When do the charges 2 and −5 bind the state (0,1,0)?

An electron in ℝ³ has H = −½Δ − 2/r_A + 5/r_B in atomic units, with A and B fixed R apart. In ξ = (r_A+r_B)/R and η = (r_B−r_A)/R, that state has axial angular momentum m = 0, no node in ξ and one node in η. We enclose the critical distance R* beyond which its energy E is negative.

Bounds are rounded outwards (lower ones down, upper ones up). Gaps and percentages come from the printed bounds, and the last table's shares are rounded down.

Far apart it is A's n = 2 parabolic state with n₁ = 0 and n₂ = 1, and E ≈ −1/2 + 5/R + 15/(2R²), whose first two terms cancel at R = 10. By scaling, a level once bound stays so as R grows. At zero energy, 2r_Ar_B·H splits into X = −∂(ξ²−1)∂ + 3Rξ and Y = −∂(1−η²)∂ − 7Rη. The state is bound exactly when X's lowest eigenvalue α and Y's second β have α + β < 0.
Put κ² = 6R and x = κ(ξ−1). Expand in Laguerre functions, f = e^(−x/2) Σ cₖLₖ(x). X is the diagonal κ(2k+1) + κ²/2 + ¼, plus D†D with D = x d/dx + ½. D†D is a sum of squares, Σ ¼[k·cₖ₋₁ − (k+1)cₖ₊₁]². On series Σ (2l+1)uₗPₗ(η) of Legendre polynomials, Y has the form Σ [(2l+1)(l²+l−7R)uₗ² + 7R(l+1)(uₗ−uₗ₊₁)²]. Dropping squares lowers every eigenvalue, setting coefficients to zero raises it, and the negative pivots of Gaussian elimination count a form's negative eigenvalues. Forms are shown rounded, but their pivots come from the exact ones.

Take κ = 8, so R = 32/3, and drop the squares that reach k ≥ 2 or l ≥ 9. X − 40 leaves a tail ≥ 32.2 and
0.25c₀² + 16.25c₁² + 0.25c₁²,
with the pivots 0.250 (c₀), 16.5 (c₁), so α ≥ 40. Y + 40 leaves a tail ≥ 55.3 and this matrix:
l | diagonal | to l+1 | pivot
0 | 40 | −74.67 | 40.0
1 | 126 | −149.3 | −13.4
2 | 230 | −224 | 1897
3 | 364 | −298.7 | 338
4 | 540 | −373.3 | 276
5 | 770 | −448 | 265
6 | 1066 | −522.7 | 307
7 | 1440 | −597.3 | 551
8 | 1232 | – | 584
With one negative pivot, β ≥ −40, so R* ≥ 32/3.

Take κ = 8.3, so R = 6889/600, and zero the coefficients with k ≥ 2 or l ≥ 9. X − 43.5 leaves the form
−0.505c₀² + 16.10c₁² + 0.25c₁² + 0.25c₀² + 0.25(2c₁)²,
with the pivots −0.255 (c₀), 17.3 (c₁), so α < 43.5. Y + 43.5 leaves this matrix:
l | diagonal | to l+1 | pivot
0 | 43.5 | −80.37 | 43.5
1 | 136.5 | −160.7 | −12.0
2 | 247.5 | −241.1 | 2401
3 | 388.5 | −321.5 | 364
4 | 571.5 | −401.9 | 288
5 | 808.5 | −482.2 | 247
6 | 1112 | −562.6 | 171
7 | 1493 | −643.0 | −354
8 | 1964 | – | 3130
With 2 negative pivots, β < −43.5, so R* < 6889/600.

With R tuned, longer cuts close in on R*:
Laguerre terms | Legendre terms | R* ≥ | R* < | gap/R* | time
2 | 3 | 4.33 | none | – | 4 ms
2 | 5 | 8.3 | 29.9 | 194% | 5 ms
2 | 7 | 9.9 | 11.7 | 16% | 4 ms
2 | 9 | 10.98 | 11.17 | 1.7% | 4 ms
3 | 11 | 11.15142 | 11.15210 | 0.0061% | 5 ms
4 | 13 | 11.15177 | 11.15203 | 0.0023% | 7 ms
6 | 13 | 11.1520072 | 11.1520093 | 1.9×10⁻⁵% | 9 ms
The estimate 10 was 10% too small.

Past 11.2, separation at E < 0 encloses the energy:
R | E | share of −1/2, at least | large-R series
12 | [−0.0371, −0.0370] | 7.4% | −0.0313
14 | [−0.108, −0.107] | 21% | −0.105
18 | [−0.200, −0.199] | 39% | −0.199
22 | [−0.258, −0.257] | 51% | −0.257
33 | [−0.342, −0.341] | 68% | −0.342
56 | [−0.409, −0.408] | 81% | −0.408